Ising model on the stretched triangular lattice, with J₁, J₂, J₄ and Y

The infinite stretched triangular lattice consists of the integer points (x, y) with x + y even, with metric R² = x² + 5y². Each site has a spin σ = ±1, and H = Σ J σᵢσⱼ + Σ Y σᵢσⱼσₖσₗ, counting each pair once, with couplings labelled by symmetry class. Y acts on every image of the rhombus (1,−1), (0,0), (2,0), (1,1) (1 per site).

class | R² | example | pairs per site
1 | 4 | (0,0) to (2,0) | 1
2 | 6 | (0,0) to (1,1) | 2
4 | 16 | (0,0) to (4,0) | 1

Bound the ground-state energy per site, E₀, for (J₁, J₂, J₄, Y) = (5, 3, 2, 1), (6, 1, 5, 2), (3, 2, 1, −1) and (4, −1, 2, −1).

With spatial averages C = ⟨σᵢσⱼ⟩ and U = ⟨σᵢσⱼσₖσₗ⟩, the energy per site is E = J₁C₁ + 2J₂C₂ + J₄C₄ + YU. An inequality that holds in every state of a small cluster can be averaged over all the cluster's symmetry images. That makes it a linear constraint on these moments in any configuration, periodic or not. Below, a, b, c, … are the values on a cluster's sites, in order, and brackets give the classes of their pairs. Each step adds a constraint that the last optimum violates, and minimizes E again. The steps were picked from a wider search, with the final certificate known.

For (5, 3, 2, 1), E = 5C₁ + 6C₂ + 2C₄ + U. Term by term, E ≥ −14 at the moments (C₁, C₂, C₄, U) = (−1, −1, −1, −1).
On the triangle a (0,0), b (2,0), c (1,1) [ab in class 1; ac, bc in 2], ⟨(a+b+c)²⟩ = 3 + 2C₁ + 4C₂ ≥ 1, as the sum is odd, so L₁ = 1 + C₁ + 2C₂ ≥ 0. It was −2 at the last optimum; now linear programming gives E ≥ −8 at (−1, 0, −1, −1).
On the straight row a (−2,0), b (0,0), c (2,0) [ab, bc in 1; ac in 4], (a+b+c)² ≥ 1 gives L₂ = 1 + 2C₁ + C₄ ≥ 0. It was −2; now E ≥ −6 at (0, −1/2, −1, −1).
On the rhombus a (1,−1), b (0,0), c (2,0), d (1,1), add these lines, whose means follow the arrows:
  ab + ac + bd + cd → 4C₂
  2abcd → 2U
Over 2⁴ states the least sum is −2, so L₃ = 1 + 2C₂ + U ≥ 0. It was −1; now E ≥ −5 at (0, −1/2, −1, 0).
The certificate is E + 5 = 2L₁ + (3/2)L₂ + L₃ + (1/2)(1 + C₄), in which no term is negative. From above, a search of periodic cells suggests σ = −1 only where x ≡ 0, 1, 3, 6 mod 8 (8-site cell). Per cell 4 of 8, 12 of 16 and 8 of 8 pairs are antiparallel, which matches the optimum, so E₀ = −5.
Relative to the ordering energy (a uniformly random configuration’s energy minus this one’s), 5, the gap went 180%, 60%, 20%, 0, and dropping one constraint reopens it to 60% (L₁), 60% (L₂) or 20% (L₃). For general couplings the multipliers are J₂ − Y on L₁, (J₁ − J₂ + Y)/2 on L₂, Y on L₃ and (J₂ + 2J₄ − J₁ − Y)/2 on (1 + C₄). Varying Y alone, the proof holds for 0 ≤ Y ≤ 2. Below 0 the structure is beaten by σ = −1 only where 3x − y ≡ 0, 2 mod 8 (4-site cell), with moments (0, −1/2, −1, 1). Above 2 it is beaten by σ = −1 only where x ≡ 0, 1 mod 4 (4-site cell), with moments (−1, 0, 1, −1).

For (6, 1, 5, 2), E = 6C₁ + 2C₂ + 5C₄ + 2U. With L₁ to L₃, E ≥ −7 at (0, 0, −1, −1).
The certificate is E + 7 = 3L₂ + L₃ + 2(1 + C₄) + (1 + U). Take σ = −1 only at (0,0), (5,1), (0,2), (1,3), with periods (2,2), (6,−2) (8-site cell). Per cell 4 of 8, 8 of 16 and 8 of 8 pairs are antiparallel, which matches the optimum, so E₀ = −7.
Relative to the ordering energy, 7, dropping one constraint reopens the gap to 86% (L₂) or 14% (L₃). As C₂ = (1/2)L₃ − (1/2)(1 + U), any configuration within ε of E₀ has −(1/2)ε ≤ C₂ ≤ (1/2)ε.

For (3, 2, 1, −1), E = 3C₁ + 4C₂ + C₄ − U. With L₁ to L₃, E ≥ −4 at (0, −1/2, −1, 1).
The certificate is E + 4 = 2L₁ + (1/2)L₂ + (1/2)(1 + C₄) + (1 − U). Take σ = −1 only where 3x − y ≡ 0, 2 mod 8 (4-site cell). Per cell 2 of 4, 6 of 8 and 4 of 4 pairs are antiparallel, which matches the optimum, so E₀ = −4.
Relative to the ordering energy, 4, dropping one constraint reopens the gap to 75% (L₁) or 25% (L₂). The simpler choice of σ = −1 only where x − y ≡ 0 mod 4 (2-site cell) has moments (−1, 0, 1, 1), so the certificate's nonzero term is 1 + C₄ = 2, and it lies (1/2)·2 = 1 above the lower bound.

For (4, −1, 2, −1), E = 4C₁ − 2C₂ + 2C₄ − U. With L₁ to L₃, E ≥ −5 at (−1, 1, 1, 1).
On the sites of L₁, (a+b−c)² ≥ 1 gives L₄ = 1 + C₁ − 2C₂ ≥ 0. It was −2; now E ≥ −4 at (0, 1/2, −1, 1).
The certificate is E + 4 = (3/2)L₂ + L₄ + (1/2)(1 + C₄) + (1 − U). Take σ = −1 only where x − y ≡ 0, 2 mod 8 (4-site cell). Per cell 2 of 4, 2 of 8 and 4 of 4 pairs are antiparallel, which matches the optimum, so E₀ = −4.
Relative to the ordering energy, 4, the gap went 25%, 0, and dropping one constraint reopens it to 75% (L₂) or 25% (L₄). For general couplings the multipliers are (J₁ + J₂)/2 on L₂, −J₂ on L₄, (2J₄ − J₁ − J₂)/2 on (1 + C₄) and −Y on (1 − U). Varying J₂ alone, the proof holds for −4 ≤ J₂ ≤ 0. Above 0 the structure is beaten by σ = −1 only where 3x − y ≡ 0, 2 mod 8 (4-site cell), with moments (0, −1/2, −1, 1).

The searches whose results were kept took 0.5 s.